Band minimum with Rashba spin–orbit coupling and a Zeeman term, in a rectangular lattice with plane group p2mg

A spin-½ particle in the infinite plane has H = p² + 0.3 p₁σy − 0.3 p₂σx + 0.05 σz + V, where p₁ and p₂ are the components of −i∇ along ∇x and across it (on the side of ∇y), and

V = −0.8 C₁ + 0.6 C₂
C₁ = sin x sin y
C₂ = sin x sin 2y

The coordinates are the phases bᵢ·r of the cell's reciprocal basis, so ∇² = ∂x² + 0.5∂y², with energies in units of ħ²b₁²/2m. Reciprocal vectors G = (h, j) have integer entries, and |G|² = h² + 0.5j². Bound its least energy E₁ over all Bloch vectors.

Bounds are rounded outwards (lower ones down, upper ones up), and squared distances are rounded up. Percentages come from the printed numbers.

Term by term V ≥ −(0.8×1 + 0.6×1) = −1.4, and subdividing the cell proves V ≥ v = −1.22. First bound E₀, the least energy of p² + V, whose eigenfunction is positive and so fully symmetric.

function | t = p² | mean square
f₁ = 1 | 0 | 1
f₂ = cos y | 0.5 | 1/2
f₃ = sin x sin y | 1.5 | 1/4
f₄ = cos 2y | 2 | 1/2
f₅ = sin x sin 2y | 3 | 1/4
f₆ = cos 2x | 4 | 1/2
f₇ = cos 2x cos y | 4.5 | 1/4
f₈ = cos 3y | 4.5 | 1/2
f₉ = cos 2x cos 2y | 6 | 1/4
f₁₀ = cos 2x cos 3y | 8.5 | 1/4

C₁f₁ = f₃
C₂f₁ = f₅
Vf₁ = −0.8 f₃ + 0.6 f₅
C₁f₃ = (1/4) f₁ − (1/4) f₄ − (1/4) f₆ + (1/4) f₉
C₂f₃ = (1/4) f₂ − (1/4) f₇ − (1/4) f₈ + (1/4) f₁₀
Vf₃ = −0.2 f₁ + 0.15 f₂ + 0.2 f₄ + 0.2 f₆ − 0.15 f₇ − 0.15 f₈ − 0.2 f₉ + 0.15 f₁₀

Orthogonal to f₁ and f₃, p² + V ≥ t + v ≥ 0.5 − 1.22 = −0.72. So E = −0.744 is a lower bound if the Schur complement of p² + V − E on f₁ and f₃ is nonnegative. Each other function lowers that by at most the product of its couplings over t + v − E, which leaves [[a, b], [b, c]], with
a = 0.744 − 0.09/2.524 ≥ 0.7083
c = 0.561 − 0.01125/0.024 − 0.02/1.524 − 0.02/3.524 − 0.016875/4.024 − 0.01/5.524 − 0.005625/8.024 ≥ 0.0667
b = −0.2
As a > 0 and ac ≥ b², E₀ ≥ −0.744. From above, f₁ + u f₃ has energy (−0.4 u + 0.375 u²)/(1 + 0.25 u²), and u = 0.5 gives E₀ ≤ −0.100. More functions give −0.14503 ≤ E₀ ≤ −0.14502.

Without V the least energy is min [p² − √(0.09 p² + 0.0025)] = −0.05, so E₁ ≥ −1.2700. Multiplying the minimizing spinor plane wave by that eigenfunction gives E₁ ≤ E₀ − 0.05 ≤ −0.1950. Completing squares, H = (p₁ + 0.15σy)² + (p₂ − 0.15σx)² − 0.045 + 0.05σz + V. A gauge field, even a matrix one, can't bring the kinetic energy below that of the spinor's modulus, so this diamagnetic inequality gives E₁ ≥ E₀ − 0.045 − 0.05 ≥ −0.2401. Or give a share s of p² to the spin terms and the rest to V, and add the two parts' least energies. These rows include the best of s = 0.1, 0.2, …, 0.9:

s | spin part ≥ | lattice part ≥ | E₁ ≥
0.1 | −0.2278 | −0.1624 | −0.3902
0.3 | −0.0834 | −0.2118 | −0.2952
0.5 | −0.0589 | −0.2951 | −0.3540

V's symmetries, with the spin turned to match and time reversed for each reflection, leave 1/4 of the zone, a quadrilateral with corners Γ = (0, 0), Y = (0, 1/2), X = (1/2, 0) and S = (1/2, 1/2). Keep 130 spinor waves, and use H ≥ p² − 0.3 |p| − 1.27 on the rest, with |p| ≥ |G| − max |k|, in a Schur complement at energy 0.4, to get a lower matrix. Cut the domain into cells, and let μ be the lower matrix's least eigenvalue at k, which is at most the lowest band there. For any point c, μ − |k − c|² is concave in k, so its least value at the corners bounds the whole cell. With rounded entries, eight triangles give E₁ ≥ −0.2121:

corners | μ there | c | squared distance to c | least difference
Γ, (0, 1/4), (1/8, 1/8) | −0.2038, −0.1958, −0.1977 | (0.02, 0.09) | 0.0045, 0.0132, 0.0117 | −0.2094
Γ, (1/4, 0), (1/8, 1/8) | −0.2038, −0.1832, −0.1977 | (0.08, 0) | 0.0064, 0.0289, 0.0099 | −0.2121
(0, 1/4), Y, (1/4, 1/4) | −0.1958, −0.1712, −0.1706 | (0.07, 0.28) | 0.0054, 0.0291, 0.0329 | −0.2035
(1/8, 1/8), (0, 1/4), (1/4, 1/4) | −0.1977, −0.1958, −0.1706 | (0.07, 0.2) | 0.0059, 0.0062, 0.0337 | −0.2043
(1/8, 1/8), (1/4, 0), (1/4, 1/4) | −0.1977, −0.1832, −0.1706 | (0.15, 0.1) | 0.0010, 0.0150, 0.0213 | −0.1987
(1/4, 0), X, (1/4, 1/4) | −0.1832, −0.0968, −0.1706 | (0.25, 0.07) | 0.0025, 0.0650, 0.0162 | −0.1868
(1/4, 1/4), Y, S | −0.1706, −0.1712, −0.0666 | (0.15, 0.42) | 0.0245, 0.0257, 0.1257 | −0.1969
(1/4, 1/4), X, S | −0.1706, −0.0968, −0.0666 | (0.28, 0.22) | 0.0014, 0.0726, 0.0876 | −0.1720

Ritz's value at Γ gives E₁ ≤ −0.203699. The slack is the distance to the best upper bound, as a share of E₀ − E₁ ≈ 0.0587. Now bisect the worst cell repeatedly, each half keeping its parent's bound if that is better. Here the corner values and distances aren't rounded.

method | E₁ ≥ | slack | time
diamagnetic | −0.2401 | 62% | –
sharing, s = 0.3 | −0.2952 | 156% | –
two triangles | −0.2420 | 65% | 34 ms
eight triangles | −0.2108 | 12% | 0.2 s
30 triangles | −0.203770 | 0.12% | 0.8 s
120 triangles | −0.203701 | 0.0034% | 3.1 s

So −0.203701 ≤ E₁ ≤ −0.203699. The spin terms gain between 1.17 and 1.18 times what they do without V. At other couplings:

spin–orbit terms times | E₀ − E₁ | without V | a near-best k
0.5 | [0.0520, 0.0521] | 0.0500 | (0, 0)
1 | [0.0586, 0.0587] | 0.0500 | (0, 0)
1.5 | [0.0786, 0.0787] | 0.0630 | (0, 0.28)